Borromean windows of AABB and its parts, in two-Yukawa wells

Particles move in the three-dimensional continuum at zero total momentum, with H = Σkᵢpᵢ² + gΣxᵢⱼ v(rᵢⱼ), p = −i∇ and v(r) = 2 exp(−3r)/r − exp(−r)/r. Here k = ħ²/2m is 1 for A and 1 for B, and x is 0 for AA, 1 for AB and 1 for BB. Like particles are bosons. For AAB, ABB and AABB, numbered as written, bound the critical g above which H has negative spectrum. Which can be bound while none of their parts is?

Bounds are rounded outwards (lower ones down, upper ones up), which can only narrow a proved window. The table's ratios come from the printed bounds, and are also rounded outwards.

Counting nodes at zero energy shows that p² + gv first binds at g₀ ∈ [2.9453, 2.9454]. So a pair binds at g₀(kᵢ + kⱼ)/x, which is in [5.890, 5.891] for AB and [5.890, 5.891] for BB.
If the kinetic energy T is at least Σaᵢⱼpᵢⱼ², with each pᵢⱼ conjugate to rᵢⱼ, then H ≥ 0 for g ≤ g₀ min(a/x). The naive shares (kᵢ + kⱼ)/(number of bodies − 1) drop each pair's overall motion, and Hall and Post's (kᵢ + kⱼ)(mᵢ + mⱼ)/Σm do not. Better still, take a simplex with squared edges Dᵢⱼ, put (Dⱼₗ − Dᵢₗ)/2Dᵢⱼ of each spectator's pₗ into pᵢⱼ, match T whenever pᵢ = −pⱼ and the rest vanish, and tune D until a is nearly proportional to x. Shares and their equations are exact rationals, used unrounded, and decimals of a/x are rounded down. In the other direction, a trial state has negative energy above g = ⟨T⟩/⟨−Σxv⟩.

AAB. For AB, the naive a/x = 1 gives 2.945, and Hall and Post's 4/3 gives 3.927. Edges D₁₂ = 38 and D₁₃ = 26 give p₁₂ = (p₁ − p₂)/2 and p₁₃ = (p₁ − p₃)/2 − (3/13)p₂. Matching needs
a₁₂ + (361/338) a₁₃ = 2
(1/4) a₁₂ + (725/676) a₁₃ = 2
so T = (4/363) p₁₂² + (676/363) (p₁₃² + p₂₃²). Now a/x ≥ 1.862, and nothing binds up to 5.484.

ABB. For AB and BB, the naive a/x = (1, 1) gives 2.945, and Hall and Post's (4/3, 4/3) gives 3.927. Edges D₁₂ = 1 and D₂₃ = 1 give p₁₂ = (p₁ − p₂)/2 and p₂₃ = (p₂ − p₃)/2. Matching needs
(5/4) a₁₂ + (1/4) a₂₃ = 2
(1/2) a₁₂ + a₂₃ = 2
so T = (4/3) (p₁₂² + p₁₃²) + (4/3) p₂₃². Now a/x ≥ (4/3, 4/3), and nothing binds up to 3.927.

AABB. For AB and BB, the naive a/x = (2/3, 2/3) gives 1.963, and Hall and Post's (1, 1) gives 2.945. Edges D₁₂ = 98, D₁₃ = 75 and D₃₄ = 63 give p₁₂ = (p₁ − p₂)/2, p₁₃ = (p₁ − p₃)/2 − (23/150)p₂ − (2/25)p₄ and p₃₄ = (p₃ − p₄)/2. Matching needs
a₁₂ + 1.7074 a₁₃ ≈ 2
(1/4) a₁₂ + 1.4620 a₁₃ + (1/4) a₃₄ ≈ 2
0.7056 a₁₃ + a₃₄ = 2
so T ≈ 0.01170 p₁₂² + 1.165 (p₁₃² + p₁₄² + p₂₃² + p₂₄²) + 1.178 p₃₄². Now a/x ≥ (1.164, 1.178), and nothing binds up to 3.428.

Sums of correlated Gaussians (their number and time in brackets) give upper bounds. The last column is the critical g relative to the g at which one of the cluster's pairs first binds, so it is at most 1.
cluster | critical g ≥ | ≤, small basis | ≤, large basis | ratio
AAB | 5.484 | 5.957 (8, 0.1 s) | 5.852 (32, 0.9 s) | [0.930, 0.994]
ABB | 3.927 | 4.768 (8, 0.2 s) | 4.706 (32, 1.4 s) | [0.666, 0.799]
AABB | 3.428 | 4.319 (10, 0.7 s) | 4.288 (48, 16 s) | [0.581, 0.729]
AAB is bound with no bound part for 5.852 < g ≤ 5.890. ABB is bound with no bound part for 4.706 < g ≤ 5.890. AABB has negative spectrum before any pair does, but ABB is only excluded up to 3.927, so which of them binds first is undecided.